Two-electron density-matrix bounds for silirene (C₂H₄Si) with Si–H at 1.8 Å, (12e, 12o)

The model geometry is C2v, with these bond lengths in Å: C1–C2 1.34; each Si–C 1.82; C1–H1, C2–H2 1.09; Si–H3, Si–H4 1.49. Angles: H3–Si–C1 122°, H1–C1–Si 155°. Dihedrals: C2–Si–C1–H1 180°, H3–Si–C1–C2 about 104°. From there Si–H3 and Si–H4 are set to 1.8 Å, the pieces moving rigidly. H is the Coulomb Hamiltonian of 12 electrons in the 12 natural orbitals of a ¹A₁ CASSCF/cc-pVDZ solution, with 9 inner orbitals (5 a₁, 3 b₁, 1 b₂) kept full. This finite model is defined by its integrals in double precision, and its lower bounds say nothing about the continuum.

Orbitals (C2v labels; main atomic weights):
1 (a₁): σ(C–C, Si–C); C 2p 49%, C 2s 34%
2 (a₁): σ(C–C, Si–C, Si–H); C 2p 50%, Si 3s 38%
3 (b₁): mixed; Si 3p 41%, C 2p 40%
4 (a₁): σ(Si–C, Si–H); H3/H4 1s 34%, Si 3p 29%, C 2p 28%
5 (b₂): σ(Si–H); Si 3p 39%, H3/H4 1s 35%
6 (b₂): mixed; C 2p 66%, H3/H4 1s 30%
7 (a₁): σ*(Si–H); H3/H4 1s 49%, Si 3s 38%
8 (a₂): mixed; C 2p 99%
9 (b₁): mixed; Si 3p 54%, C 2p 35%
10 (b₂): σ*(Si–H); Si 3p 55%, H3/H4 1s 36%
11 (a₁): σ*(Si–C); Si 3p 47%, C 2s 18%, non-valence 13%
12 (b₁): σ*(C1–C2); C 2p 51%, C 2s 46%

The determinant Φ with occupations |222222000000⟩ lies at −366.8622 hartree. E is H's lowest singlet eigenvalue, in millihartree (mEh) from there, and −E will be called the correlation energy. How closely does each positivity condition bound E, and what does it forbid?

Energy bounds are rounded outwards (lower ones down, upper ones up). The gaps and percentages that follow come from the printed numbers, and are rounded down where marked ≥.

⟨H⟩ is linear in the one- and two-electron density matrices (the moments), so its minimum under conditions that every state obeys is a lower bound, here certified in interval arithmetic. The minimizing moments are called the optimum. With annihilators a, occupations n = a†a and their total N, ⟨B†B⟩ ≥ 0 for any linear combination B of monomials aa (D), a†a† (Q) or a†a (G). For aaa (T1) or a†aa (T2), the three-electron terms cancel in ⟨B†B + BB†⟩ ≥ 0. The moments are spin-invariant, and obey the sum rules ⟨X(N − 12)⟩ = ⟨XS_z⟩ = 0 for X = 1 or a†a. So the 12 electrons form 21 singlet and 45 triplet pairs, as do the 12 holes. The 1,464 distinct moments fill blocks of these sizes.
operators | A₁ | A₂ | B₁ | B₂
D, Q, spin 0 | 28 | 14 | 18 | 18
D, Q, spin 1 | 16 | 14 | 18 | 18
G, spin 0 | 44 | 28 | 36 | 36
G, spin 1 | 44 | 28 | 36 | 36
T1, spin 1/2 | 153 | 133 | 143 | 143
T1, spin 3/2 | 49 | 61 | 55 | 55
T2, spin 1/2 | 464 | 400 | 432 | 432
T2, spin 3/2 | 202 | 194 | 198 | 198

H couples Φ by V = 94 mEh to a function with occupations |222220020000⟩ that lies Δ = 857 above it, so those two alone reach about Δ/2 − √(V² + Δ²/4) = −10. Full CI (57,088 ¹A₁ functions) gives a state Ψ with the leading weights |222222000000⟩ 0.886, |222220020000⟩ 0.0094, |222211020000⟩ 0.0072, |222121100100⟩ 0.0064, |222112100100⟩ 0.0063, |220222002000⟩ 0.0063 and occupations 1.985, 1.975, 1.960, 1.958, 1.952, 1.931, 0.069, 0.060, 0.038, 0.032, 0.020, 0.019. Ψ proves E ≤ −148.690 and is numerically exact, so a lower bound's gap to that is its own slack. Among cheaper upper bounds, CISD (193 functions) gives −135.3, CISDT (1,523 functions) gives −136.8 and CISDTQ (7,198 functions) gives −148.08.

In the ladder, Pauli caps each spin orbital at one electron. An eigenvalue is the least value of a condition's mean square over B with coefficients of norm 1, and the last column has those below −10⁻⁵ of the next two conditions, at each optimum.
conditions | E ≥ | gap | gap over −E | seconds | eigenvalues
D | −10145 | 9996.31 | 6723% | 1.0 | Q −4.9, G −30
D+Pauli | −6350 | 6201.31 | 4171% | 1.0 | Q −1.0, G −9.5
DQ | −3009 | 2860.31 | 1924% | 0.9 | G −5.0, T1 −0.50
DG | −185.2 | 36.51 | 25% | 1.4 | Q −0.047, T1 −0.044
DQG | −178.9 | 30.21 | 20% | 1.5 | T1 −0.014, T2 −0.025
DQG+T1 | −161.01 | 12.32 | 8.3% | 5.2 | T2 −0.011
DQG+T2 | −149.699 | 1.009 | 0.68% | 42 | –
DQG+T1+T2 | −149.699 | 1.009 | 0.68% | 48 | –

D alone lets orbital 1 [σ(C–C, Si–C)] hold 5.56 electrons, and Pauli closes 38% of the D gap.

The D+Pauli optimum violates Q, for example on orbital 1 [σ(C–C, Si–C)]. For B = a†₁↑a†₁↓, B†B = (1−n₁↑)(1−n₁↓) = 1 − n₁↑ − n₁↓ + n₁↑n₁↓ has the mean 0.002 in Ψ, but −0.917 in that optimum. In all, Q closes 54% of the D+Pauli gap. Imposing this inequality alone gives E ≥ −6270, or 2.4% of the gain from Q.

The DQ optimum violates G, for example on orbitals 2 [σ(C–C, Si–C, Si–H)] and 3 [mixed]. For B = a†₂↑a₃↑, B†B = (1−n₂↑)n₃↑ = n₃↑ − n₂↑n₃↑ has the mean 0.012 in Ψ, but −1.302 in that optimum. In all, G closes 99% of the DQ gap. Imposing this inequality alone gives E ≥ −2998, or 0.4% of the gain from G. All of G on these 2 orbitals gives E ≥ −2995, or 0.5% of that gain.

The DG optimum violates Q, for example on orbitals 3, 6, 8 [mixed]. Take B₁ = a†₈↑a†₈↓, B₂ = a†₆↑a†₆↓ and B₃ = a†₃↑a†₃↓.
rounded mean of | Ψ | DG
B₁†B₁ = (1−n₈↑)(1−n₈↓) = 1 − n₈↑ − n₈↓ + n₈↑n₈↓ | 0.961 | 0.957
B₂†B₂ = (1−n₆↑)(1−n₆↓) = 1 − n₆↑ − n₆↓ + n₆↑n₆↓ | 0.015 | 0.023
B₃†B₃ = (1−n₃↑)(1−n₃↓) = 1 − n₃↑ − n₃↓ + n₃↑n₃↓ | 0.010 | 0.013
B₁†B₂ = a₈↓a₈↑a†₆↑a†₆↓ = a†₆↑a†₆↓a₈↓a₈↑ | −0.099 | −0.108
B₁†B₃ = a₈↓a₈↑a†₃↑a†₃↓ = a†₃↑a†₃↓a₈↓a₈↑ | −0.024 | −0.080
B₂†B₃ = a₆↓a₆↑a†₃↑a†₃↓ = a†₃↑a†₃↓a₆↓a₆↑ | 0.004 | −0.007
For B = B₁ + 4B₂ + 5B₃, the last column gives ⟨B†B⟩ = 0.957 + 16×0.023 + 25×0.013 − 8×0.108 − 10×0.080 − 40×0.007 = −0.294, against 0.579 in Ψ. In all, Q closes 17% of the DG gap. Imposing this 3×3 block alone gains next to nothing. All of Q on these 3 orbitals gains next to nothing.

The DQG optimum violates T1, for example on orbitals 5 [σ(Si–H)], 6 [mixed] and 10 [σ*(Si–H)]. Take B₁ = a₁₀↑a₆↓a₆↑ and B₂ = a₁₀↑a₅↓a₅↑ (braces are anticommutators).
rounded mean of | Ψ | DQG
{B₁†, B₁} = n₆↑n₆↓n₁₀↑ + (1−n₆↑)(1−n₆↓)(1−n₁₀↑) = 1 − n₆↑ − n₆↓ − n₁₀↑ + n₆↑n₆↓ + n₆↑n₁₀↑ + n₆↓n₁₀↑ | 0.0229 | 0.0169
{B₂†, B₂} = n₅↑n₅↓n₁₀↑ + (1−n₅↑)(1−n₅↓)(1−n₁₀↑) | 0.0124 | 0.0021
{B₁†, B₂} = [n₁₀↑ + (1−n₁₀↑)]a†₆↑a†₆↓a₅↓a₅↑ = a†₆↑a†₆↓a₅↓a₅↑ | 0.0084 | 0.0097
In the last column the cross term's size exceeds the Cauchy–Schwarz limit √(0.0169×0.0021) = 0.0060. For B = B₁ − 2B₂, ⟨B†B + BB†⟩ = 0.0169 + 4×0.0021 − 4×0.0097 = −0.0135, against 0.0389 in Ψ. In all, T1 closes 59% of the DQG gap. Imposing this 2×2 block alone gains next to nothing. All of T1 on these 3 orbitals gains next to nothing.

The DQG optimum violates T2, for example on orbitals 2 [σ(C–C, Si–C, Si–H)], 3 [mixed] and 5 [σ(Si–H)]. For B = a†₂↓a₅↑a₃↑, {B†, B} = (1−n₂↓)n₃↑n₅↑ + n₂↓(1−n₃↑)(1−n₅↑) = n₂↓ − n₂↓n₃↑ − n₂↓n₅↑ + n₃↑n₅↑ has the mean 0.008 in Ψ, but −0.002 in that optimum. In all, T2 closes 97% of the DQG gap. Imposing this inequality alone gains next to nothing. All of T2 on these 3 orbitals gains next to nothing.

T2 closes 92% of the DQG+T1 gap. Its eigenvalue −0.011 at that optimum belongs to B = 0.39 n₈↑a₆↑ + 0.29 n₈↓a₆↑ + 0.24 a†₅↓a₆↓a₆↑ − 0.22 n₇↑a₆↑ − 0.22 n₇↓a₆↑ + …

The optima's moments, here and above, are uncertified. In this selection, n with no arrow counts both spins, and S is an orbital's spin.
rounded mean of | Ψ | DQG+T1+T2 | DQG+T1 | DQG | DQ
n₁ | 1.985 | 1.984 | 1.983 | 1.981 | 1.000
n₂ | 1.975 | 1.974 | 1.969 | 1.963 | 1.000
n₃ | 1.960 | 1.959 | 1.950 | 1.945 | 1.000
n₄ | 1.958 | 1.958 | 1.953 | 1.952 | 1.000
n₅ | 1.952 | 1.951 | 1.948 | 1.943 | 1.000
n₆ | 1.931 | 1.930 | 1.923 | 1.917 | 1.000
n₇ | 0.069 | 0.071 | 0.081 | 0.081 | 1.000
n₈ | 0.060 | 0.062 | 0.071 | 0.076 | 1.000
n₉ | 0.038 | 0.039 | 0.045 | 0.050 | 1.000
n₁₀ | 0.032 | 0.033 | 0.034 | 0.041 | 1.000
n₁₁ | 0.020 | 0.020 | 0.021 | 0.027 | 1.000
n₁₂ | 0.019 | 0.020 | 0.020 | 0.022 | 1.000
a†₈↑a†₈↓a₆↓a₆↑ | −0.099 | −0.100 | −0.106 | −0.109 | 0.001
a†₉↑a†₉↓a₃↓a₃↑ | −0.081 | −0.082 | −0.085 | −0.093 | 0.000
a†₇↑a†₇↓a₄↓a₄↑ | −0.063 | −0.063 | −0.067 | −0.076 | −0.025
S₇·S₁₀ | −0.012 | −0.012 | −0.012 | −0.013 | 0.017
S₅·S₆ | −0.012 | −0.012 | −0.009 | −0.009 | 0.360

So −149.699 ≤ E ≤ −148.690. CISD provably holds at least 135.3/178.9 ≥ 75.6% of the correlation energy by DQG, and 135.3/149.699 ≥ 90.3% by DQG+T1+T2.